Onsager's bound for 60 line charges in a round harmonic trap

60 classical line charges (or point vortices) move in a plane, each of charge q = 1. A pair at distance r has the energy −qq′ ln r, and the trap gives each particle ρ²/2, where ρ is its distance from the centre. A charge 5 of the same sign is fixed at the centre. Enclose the lowest energy E₀.

Bounds are rounded outwards (lower ones down, upper ones up). Gaps come from the printed bounds.

Onsager's idea is to smear each charge over a disc of radius a. By Newton's theorem that can only lower the repulsions, and it adds the self-energy q²(1/8 − ½ ln a). The result is a charged fluid, whose energy is convex in its density, so it can't lie below the fluid's equilibrium.

The fluid. A layer that encloses the charge y balances at ρ² = y, and adds (y/2)(1 − ln y) per unit charge, whose integral is y²(3/8 − ¼ ln y). Here y runs from 5 to 65, so ρ runs from 2.2361 to 8.0623 and the energy is −2824.138.

Smearing also raises a particle's trap energy by (1/4)qa². The two costs are least at a² = q, when the disc has the fluid's density, and then total q²(3/8 − ½ ln a). So a = 1, and with the unrounded a each particle costs 0.375. Subtracting 22.500 gives E₀ ≥ −2846.638.

The best of 300 numerical descents gives −2846.638 ≤ E₀ ≤ −2846.166. Its particles lie at these ρ:
fluid | crystal | 2a | median distance to the nearest particle
2.24–8.06 | 7 at 2.98–3.04, 2 at 3.54, 6 at 3.89–4.11, 20 at 4.89–5.73, 25 at 6.94–7.35 | 2.00 | 1.69

Overlapping discs account for 16.0% of the gap (uncertified, from unrounded values): 93 pairs within 2.00, the closest at 1.63. The rest is the smeared crystal's energy above the fluid's. Relative to Σq² = 60, the gap is 0.79%. Other shapes, each at its best size, do no better:
smearing | lower bound | gap
hollow rings | −2849.54 | 5.6%
Gaussian clouds | −2847.80 | 2.7%